Cutting an acyclic C₁₄H₁₆ non-Kekulé diradical into fragments: lower bounds in the Hubbard model

The molecule is C₁₄H₁₆, with the SMILES [CH2]C=C(C([CH2])=C)C(=C)C=CC(=C)C=C. Its 14 carbons, numbered in that order, have one π orbital each, and the 13 bonds are 1–2–3–4–5, 7–8, 9–10–11–12, 13–14, 3–7, 4–6, 7–9 and 11–13. The Hamiltonian is H = −t Σ hᵢⱼ + U Σ nᵢ↑nᵢ↓, where hᵢⱼ = Σσ (c†ᵢσ cⱼσ + h.c.) hops along a bond. Here t = 1 and U = 6, so energies are in units of t.

We bound E₀, the lowest energy of this finite lattice model with 14 π electrons, using interacting pieces of at most six atoms.

Bounds are rounded outwards (lower ones down, upper ones up, after a tiny safety margin that can shift even round values). Gaps and percentages come from the printed numbers.

From above, the best determinant found, with Sᶻ = 1, gives −4.186 and a matrix-product state of bond dimension 200 gives E₀ ≤ −5.406, with a hopping energy of −9.87. For a lower bound, put xᵢ = nᵢ − 1 and qᵢ = xᵢ²/2. Since Σxᵢ = 0, the on-site terms equal 6Σqᵢ. If H is cut into pieces, E₀ is at least the sum of their lowest eigenvalues, each taken over all electron numbers N and spins S (Anderson's bound).

Start with the stars (an atom and its neighbours). A piece that lies inside a larger one is dropped. Each term is shared equally among those of the eight pieces that contain it. Like pieces share a row.

piece | how many | N, S | energy ≥
−h₁₂ − (1/2)h₂₃ + 6q₁ + 3q₂ + (3/2)q₃ | 1 | 3, 1/2 | −0.8901
−(1/2)(h₂₃ + h₃₄ + h₃₇) + 3(q₂ + q₄) + (3/2)q₃ + 2q₇ | 1 | 4, 1 | −0.7852
−(1/2)h₃₄ − (h₄₅ + h₄₆) + (3/2)q₃ + 3q₄ + 6(q₅ + q₆) | 1 | 4, 1 | −1.2626
−(1/2)(h₃₇ + h₇₉) − h₇₈ + (3/2)q₃ + 2(q₇ + q₉) + 6q₈ | 1 | 4, 1 | −1.1307
−(1/2)(h₇₉ + h₉,₁₀) + 2(q₇ + q₉ + q₁₀) | 2 | 3, 1/2 | −0.6181
−(1/2)(h₁₀,₁₁ + h₁₁,₁₃) − h₁₁,₁₂ + 2(q₁₀ + q₁₁) + 6q₁₂ + 3q₁₃ | 1 | 4, 1 | −1.0834
−(1/2)h₁₁,₁₃ − h₁₃,₁₄ + 2q₁₁ + 3q₁₃ + 6q₁₄ | 1 | 3, 1/2 | −0.8765

So E₀ ≥ −0.8901 − 0.7852 − 1.2626 − 1.1307 − 2×0.6181 − 1.0834 − 0.8765 = −7.2647. The pieces' ground states disagree: ⟨h₁₀,₁₁⟩ is 0.68 in {10, 11, 12, 13} but 1.05 in {9, 10, 11} (the symmetry-averaged trial state has 0.56), and ⟨q₃⟩ is 0.028 in {3, 4, 5, 6} but 0.116 in {2, 3, 4, 7} (the trial state has 0.068). Moving a little of a term to the piece where it contributes the higher energy raises the sum.

The next table tunes the shares, then adds a free-electron piece that spans the whole graph (its minimum is −Σ|one-electron levels|), and then lets overlapping pieces trade terms Sᵢ·Sⱼ, xᵢxⱼ and longer hops that cancel in the sum.

pieces | how many | atoms in each | equal | tuned | free piece | trades | gap/hopping energy | seconds
bonds | 13 | 2 | −12.741 | −12.422 | −11.041 | −11.041 | 57% | 2.1
stars | 8 | 3–4 | −7.265 | −6.030 | −6.030 | −5.977 | 5.8% | 3.1
connected triples | 16 | 3 | −8.356 | −7.195 | −7.195 | −7.084 | 17% | 6.1
connected sets of four | 21 | 4 | −8.206 | −5.972 | −5.972 | −5.840 | 4.4% | 15
bonds with all their neighbours | 7 | 4–6 | −7.164 | −5.722 | −5.722 | −5.653 | 2.5% | 28

For the bonds with all their neighbours, the three steps remove 82%, 0% and 4% of the equal shares' gap.

Here is a whole certificate on the bonds with all their neighbours, with the shares from the column “tuned” rounded. A piece's slack is its mean in the trial state less its bound.

piece | copies | N, S | energy ≥ | slack
−h₁₂ − 0.78h₂₃ − 0.15h₃₄ − 0.19h₃₇ + 6q₁ + 5.93q₂ + 2.59q₃ + 0.1q₇ | 1 | 5, 1/2 | −0.973 | 0.071
−0.21h₂₃ − 0.84h₃₄ − 0.24h₃₇ − (h₄₅ + h₄₆) + 0.06q₂ + 3.35q₃ + 6(q₄ + q₅ + q₆) − 0.05q₇ | 1 | 6, 0 | −1.345 | 0.078
−0.01(h₂₃ + h₃₄) − 0.04(h₃₇ + h₇₈) − 0.02h₇₉ + 0.01(q₂ + q₉) + 0.19q₃ + 0.22q₇ + 0.24q₈ | 1 | 6, 0 | −0.052 | 0.007
−0.53h₃₇ − 0.96h₇₈ − 0.98h₇₉ − 0.52h₉,₁₀ − 0.13q₃ + 5.73q₇ + 5.76q₈ + 5.69q₉ + 0.59q₁₀ | 1 | 4, 0 or 6, 0 | −1.334 | 0.094
0.02(q₉ + q₁₀) | 1 | 2, 0 or 2, 1 | −0.001 | 0.003
−0.48h₉,₁₀ − 0.77h₁₀,₁₁ − 0.62h₁₁,₁₂ − 0.27h₁₁,₁₃ + 0.28q₉ + 5.44q₁₀ + 3.59q₁₁ + 3.8q₁₂ − 0.03q₁₃ | 1 | 5, 1/2 | −0.952 | 0.062
−0.23h₁₀,₁₁ − 0.38h₁₁,₁₂ − 0.73h₁₁,₁₃ − h₁₃,₁₄ − 0.05q₁₀ + 2.41q₁₁ + 2.2q₁₂ + 6.03q₁₃ + 6q₁₄ | 1 | 5, 1/2 | −1.075 | 0.011

So E₀ ≥ −0.973 − 1.345 − 0.052 − 1.334 − 0.001 − 0.952 − 1.075 = −5.732. The slacks add up to 0.326, which is this certificate's gap, and 29% of that lies in the piece on {3, 7, 8, 9, 10}. The best entry in the table of all the cuts gives −5.653 ≤ E₀ ≤ −5.406.